Closed-form bounds for a C₂₂H₁₆ hydrocarbon with four hexagons in the Hubbard model

The molecule is C₂₂H₁₆, with the SMILES C=Cc1ccc2c(-c3ccccc3)cc3ccccc3c2c1. Its 22 carbons, numbered in that order, have one π orbital each, and the 25 bonds are 1–2–…–13, 14–15–…–22, 3–22, 6–21, 7–14, 8–13 and 15–20. The Hamiltonian is H = −t Σ hᵢⱼ + U Σ nᵢ↑nᵢ↓, where hᵢⱼ = Σσ (c†ᵢσ cⱼσ + h.c.) hops along a bond. Here t = 1 and U = 4, so energies are in units of t.

We bracket E₀, the lowest energy of this finite lattice model with 22 π electrons, from the bond graph and its spectrum. Working figures are rounded, while bounds come from interval arithmetic.

Bounds are rounded outwards (lower ones down, upper ones up), and working figures to the nearest. Gaps and percentages come from the printed bounds.

The graph is bipartite, with the 11 atoms 1, 3, 5, 7, 9, 11, 13, 15, 17, 19 and 21 on one sublattice and 11 on the other, so by Lieb's theorem the ground state has spin 0. Its adjacency matrix A has no zero eigenvalues, and the eigenvalues are ±x, where y = x² solves y¹¹ − 25y¹⁰ + 265y⁹ − … − 100 = 0. So x = 2.5104, 2.1223, 2.0361, 1.6838, 1.4142, 1.2554, 1.1155, 1, 0.7973, 0.7277 and 0.4764. Dropping the repulsion gives E₀ ≥ −2Σx ≥ −30.279.

At half filling the repulsion equals 2Σ(nᵢ − 1)². Give each atom all of its repulsion and half of each hop. Its d neighbours act as one orbital with hopping √d/2, so that star's lowest energy is 1 − √(1 + d). With one of degree 1, 14 of degree 2 and seven of degree 3, E₀ ≥ −0.4143 − 14×0.7321 − 7×1.0000 = −17.6637.

Langer and Mattis's bound splits H − 22 by spin, into two copies of Tσ + Σsᵢ(nᵢσ − ½), where Tσ is one spin's hopping and sᵢ = 2nᵢ,−σ − 1 = ±1 is conserved. With s the diagonal matrix of those signs, each is at least −½tr√(A² + 1 − (As + sA)). Changing sign on one sublattice reverses only the last term, so by concavity it can be dropped:
E₀ ≥ 22 − tr√(A² + 1) ≈ 22 − 2(2.7022 + 2.3461 + 2.2684 + 1.9584 + 1.7320 + 1.6050 + 1.4981 + 1.4142 + 1.2789 + 1.2367 + 1.1077) = −16.2954, and the certified bound is E₀ ≥ −16.296.

Counting closed walks avoids the eigenvalues. From tr A² = 50, Jensen's inequality gives E₀ ≥ 22 − 22√(25/11 + 1) ≥ −17.800. The graph has 25 bonds, 35 two-bond paths, 50 three-bond paths, seven three-armed stars and four 6-cycles, so tr A⁴ = 2×25 + 4×35 = 190 and tr A⁶ = 2×25 + 12×35 + 6×50 + 12×7 + 12×4 = 902. The Gauss rule with these moments of y = x² has nodes at the roots of 70y² − 431y + 375, 1.04868 and 5.10846, with weights 15.36688 and 6.63312. It can only overestimate √(y + 1), whose fourth derivative is negative, so E₀ ≥ −16.389, which recovers 94% of the 1.504 that Jensen lost.

For upper bounds, let the two spins fill the negative levels of −A with opposite staggered potentials ±Δ. At Δ = 1.5, with ω = √(x² + Δ²), each eigenvalue ±x contributes −x²/ω to the hopping energy and Δ/ω to the total staggered moment.

x | eigenvalues | ω | x²/ω | Δ/ω
2.5104 | 2 | 2.9244 | 2.1550 | 0.5129
2.1223 | 2 | 2.5989 | 1.7331 | 0.5772
2.0361 | 2 | 2.5290 | 1.6393 | 0.5931
1.6838 | 2 | 2.2550 | 1.2573 | 0.6652
1.4142 | 2 | 2.0615 | 0.9701 | 0.7276
1.2554 | 2 | 1.9560 | 0.8057 | 0.7669
1.1155 | 2 | 1.8693 | 0.6657 | 0.8024
1.0000 | 2 | 1.8028 | 0.5547 | 0.8320
0.7973 | 2 | 1.6987 | 0.3742 | 0.8830
0.7277 | 2 | 1.6672 | 0.3176 | 0.8997
0.4764 | 2 | 1.5738 | 0.1442 | 0.9531

The hopping energy is −21.2338, and the moment per atom is m = 0.74665. Each atom's double occupancy is (1 − mᵢ²)/4, and uneven moments only lower the total, so this spin-density wave's repulsion is at most 22(1 − m²) ≈ 9.7353, and E₀ ≤ −11.498. A self-consistent unrestricted determinant reaches −11.541, with |n↑ − n↓| = 0.87 (1), 0.77 (2, 4, 14, 16, 22), 0.76 (5, 9, 10, 11, 12, 13, 17, 18, 19), 0.68 (6, 7, 8, 20, 21) and 0.67 (3, 15) on the atoms in brackets.

A product of singlets puts the six-electron ground state on the hexagons {3, 4, 5, 6, 21, 22}, {8, 9, 10, 11, 12, 13} and {15, 16, 17, 18, 19, 20} (at most −3.6687 each) and the two-electron one on 1–2 and 7–14 (2 − √8 = −0.8284 each). The other five bonds average to zero, so E₀ ≤ −12.662.

With the product of singlets, −16.296 ≤ E₀ ≤ −12.662, a gap of 29% of that state's binding energy from separate atoms. The ground state is also a trial state at any other U′, with energy E₀ + (U′ − 4)D, where D = Σ⟨nᵢ↑nᵢ↓⟩. Langer and Mattis's bound is −25.394 at U′ = 1 and −8.204 at U′ = 11, so (−8.204 + 12.662)/7 ≤ D ≤ (−12.662 + 25.394)/3. The mean double occupancy D/22 therefore lies between 0.028 and 0.193.